Slowest relaxation of a stirred mixture of 3 species

N particles react by
2A ⇌ A + B, k = 2 forward, 2 back
2A ⇌ 2B, k = 1 forward, 1 back
2A ⇌ B + C, k = 3 forward, 1 back
A + B ⇌ A + C, k = 6 forward, 2 back
A + C ⇌ B + C, k = 2 forward, 2 back
2B ⇌ B + C, k = 3 forward, 1 back
at rates k·nn′/N, or k·n(n − 1)/N for like reactants. Bound the master equation's least nonzero decay rate Δ, over all compositions, as N → ∞.

All bounds are rounded outwards (lower ones down, upper ones up). The percentage width comes from the printed bounds.

Write dp/dt = −Hp/N. Detailed balance holds at A:B:C = 1:1:3, so H is similar to a sum of positive terms hᵢⱼ, one for each pair of particles. Two particles: H = [[12,−2,0,−2,−1], [−4,8,−2,0,0], [0,−6,4,0,−2], [−2,0,0,8,−1], [−6,0,−2,−6,4]] on AA,AB,AC,BB,BC; and H = 0 on any other pair. So a pair term has norm at most 14.547.

Upper bounds. The fractions obey a′ = −10a² + 2ab − 2ac + 2b² + 4bc, b′ = 7a² − 8ab + 4ac − 5b² − 2bc, c′ = 3a² + 6ab − 2ac + 3b² − 2bc. Near an equilibrium, linear observables are eigenfunctions up to an error of order 1/√N, so each nonzero eigenvalue x of the linearized dynamics is at least Δ. Among the species present, its matrix is minus the Jacobian. For absent species it is instead minus the rate matrix of one such particle in that background, which counts as lost when a reaction leaves two of them. For example, by composition A:B:C,
0:0:1 has [[4,−2,0], [−2,4,0], [0,0,0]], x(x − 2)(x − 6) = 0, so Δ ≤ 2.
1:1:3 has [[24,−18,−2], [−18,24,−2], [−6,−6,4]]/5, x(x − 2)(5x − 42) = 0, so Δ ≤ 2.

Lower bounds. H² sums products of pair terms that coincide (≥ 0), share one particle (T) or are disjoint (R ≥ 0). If T + tR ≥ κH for n particles and some fixed t, averaging over the n-subsets of N particles gives T + tR(n − 3)/(N − 3) ≥ κH(N − 2)/(n − 2). For large N the left side is at most H², so Δ ≥ κ/(n − 2). For n = 3, κ is the least generalized eigenvalue away from the zero mode. On the class of connected states on which H acts:
AAA,AAB,AAC,ABB,ABC,ACC,BBB,BBC,BCC: H = [[36,−4,0,−2,−1,0,0,0,0], [−12,28,−4,−4,0,0,−6,−2,0], [0,−12,20,0,−4,0,0,−2,−2], [−6,−4,0,24,−3,0,0,0,0], [−18,0,−8,−18,16,−4,0,−4,0], [0,0,0,0,−6,8,0,0,−4], [0,−2,0,0,0,0,24,−2,0], [0,−6,−2,0,−2,0,−18,16,−2], [0,0,−6,0,0,−4,0,−6,8]], T = [[888,−168,12,−52,−32,4,24,12,0], [−504,590,−140,−112,30,0,−174,−40,12], [108,−420,270,108,−84,12,108,14,−24], [−156,−112,36,416,−80,12,0,4,0], [−576,180,−168,−480,244,−48,36,−88,24], [108,0,36,108,−72,40,0,36,−32], [24,−58,12,0,2,0,402,−56,4], [108,−120,14,12,−44,12,−504,190,−24], [0,108,−72,0,36,−32,108,−72,40]], κ = 8 − 2√15
So Δ ≥ 0.254.

Lower bounds on Δ as n grows. Knabe's version uses only the n-particle gap ε and the pair term's norm, and the other columns are κ/(n − 2):
n | largest matrix | gap ε of H ≥ | Knabe (ε − 14.547)/(n − 2) | t = 0 | t = 1 | t = 100 | seconds
3 | 9 | 8.254 | none | 0.254 | 0.254 | 0.254 | 0.03
4 | 14 | 8.609 | none | 0.254 | 0.304 | 0.490 | 0.03
5 | 20 | 9.065 | none | 0.254 | 0.355 | 0.714 | 0.03
7 | 35 | 10.27 | none | 0.254 | 0.455 | 1.10 | 0.04
10 | 65 | 12.83 | none | 0.254 | 0.604 | 1.51 | 0.04
15 | 135 | 18.97 | 0.340 | 0.254 | 0.844 | 1.84 | 0.1
25 | 350 | 37.19 | 0.984 | 0.254 | 1.26 | 1.982 | 0.8

So 1.982 ≤ Δ ≤ 2, a width of 0.90% of the upper bound. A worst state (uncertified) at n = 25, t = 100 has mean composition 11:11:78%, against 20:20:60% for the nearest tied best equilibrium above.